Slowest relaxation of a stirred mixture of 3 species

N particles react by
2A ⇌ A + B, k = 2 forward, 6 back
A + B ⇌ A + C, k = 1 forward, 1 back
A + B ⇌ 2C, k = 1 forward, 3 back
A + C ⇌ 2B, k = 1 forward, 3 back
A + C ⇌ 2C, k = 1 forward, 3 back
2B ⇌ B + C, k = 2 forward, 2 back
at rates k·nn′/N, or k·n(n − 1)/N for like reactants. Bound the master equation's least nonzero decay rate Δ, over all compositions, as N → ∞.

All bounds are rounded outwards (lower ones down, upper ones up). The percentage width comes from the printed bounds.

Write dp/dt = −Hp/N. Detailed balance holds at A:B:C = 3:1:1, so H is similar to a sum of positive terms hᵢⱼ, one for each pair of particles. Two particles: H = [[4,−6,0,0,0,0], [−4,8,−1,0,0,−6], [0,−1,3,−6,0,−6], [0,0,−1,10,−2,0], [0,0,0,−4,2,0], [0,−1,−1,0,0,12]] on AA,AB,AC,BB,BC,CC. So a pair term has norm at most 14.012.

Upper bounds. The fractions obey a′ = −2a² + 5ab − 2ac + 3b² + 6c², b′ = 2a² − 8ab + 3ac − 8b² + 2bc + 3c², c′ = 3ab − ac + 5b² − 2bc − 9c². Near an equilibrium, linear observables are eigenfunctions up to an error of order 1/√N, so each nonzero eigenvalue x of the linearized dynamics is at least Δ. Its matrix is minus the Jacobian. For example, by composition A:B:C,
3:1:1 has [[9,−21,−6], [−7,38,−17], [−2,−17,23]]/5, x(x² − 14x + 39) = 0, so Δ ≤ 7 − √10 ≤ 3.8378.

Lower bounds. H² sums products of pair terms that coincide (≥ 0), share one particle (T) or are disjoint (R ≥ 0). If T + tR ≥ κH for n particles and some fixed t, averaging over the n-subsets of N particles gives T + tR(n − 3)/(N − 3) ≥ κH(N − 2)/(n − 2). For large N the left side is at most H², so Δ ≥ κ/(n − 2). For n = 3, κ is the least generalized eigenvalue away from the zero mode. On the class of connected states on which H acts:
AAA,AAB,AAC,ABB,ABC,ACC,BBB,BBC,BCC,CCC: H = [[12,−12,0,0,0,0,0,0,0,0], [−12,20,−2,−12,0,−6,0,0,0,0], [0,−2,10,−6,−6,−6,0,0,0,0], [0,−4,−2,26,−3,0,0,0,−6,0], [0,0,−4,−6,13,−2,−18,0,−6,−18], [0,−2,−2,0,−1,18,0,−6,0,−18], [0,0,0,0,−1,0,30,−4,0,0], [0,0,0,0,0,−2,−12,14,−4,0], [0,0,0,−2,−1,0,0,−4,16,0], [0,0,0,0,−1,−2,0,0,0,36]], T = [[168,−240,12,144,0,36,0,0,0,0], [−240,378,−14,−402,48,−102,0,36,36,108], [12,−14,68,−78,−54,−72,108,36,72,108], [48,−134,−26,462,−70,36,36,24,−120,54], [0,32,−36,−140,126,8,−540,78,−54,−504], [12,−34,−24,36,4,198,90,−114,6,−702], [0,0,4,4,−30,10,624,−128,16,18], [0,4,4,8,13,−38,−384,134,−72,18], [0,4,8,−40,−9,2,48,−72,110,18], [0,4,4,6,−28,−78,18,6,6,882]], κ = −1.640
That proves nothing.

Lower bounds on Δ as n grows. Knabe's version uses only the n-particle gap ε and the pair term's norm, and the other columns are κ/(n − 2):
n | largest matrix | gap ε of H ≥ | Knabe (ε − 14.012)/(n − 2) | t = 0 | t = 1 | t = 100 | seconds
3 | 10 | 4.602 | none | fails (≈ −1.6) | fails (≈ −1.6) | fails (≈ −1.6) | 0.02
4 | 15 | 8.149 | none | 0.279 | 0.923 | 3.64 | 0.02
5 | 21 | 11.92 | none | 1.02 | 1.73 | 3.765 | 0.03
7 | 36 | 19.73 | 1.1436 | 1.61 | 2.46 | 3.805 | 0.03
10 | 66 | 31.47 | 2.18 | 1.94 | 2.93 | 3.820 | 0.04
15 | 136 | 50.85 | 2.83 | 2.15 | 3.27 | 3.827 | 0.1
25 | 351 | 89.37 | 3.27 | 2.30 | 3.51 | 3.8323 | 0.7

So 3.8323 ≤ Δ ≤ 3.8378, a width of 0.14% of the upper bound. A worst state (uncertified) at n = 25, t = 100 has mean composition 59:20:21%, against 60:20:20% for the best equilibrium above.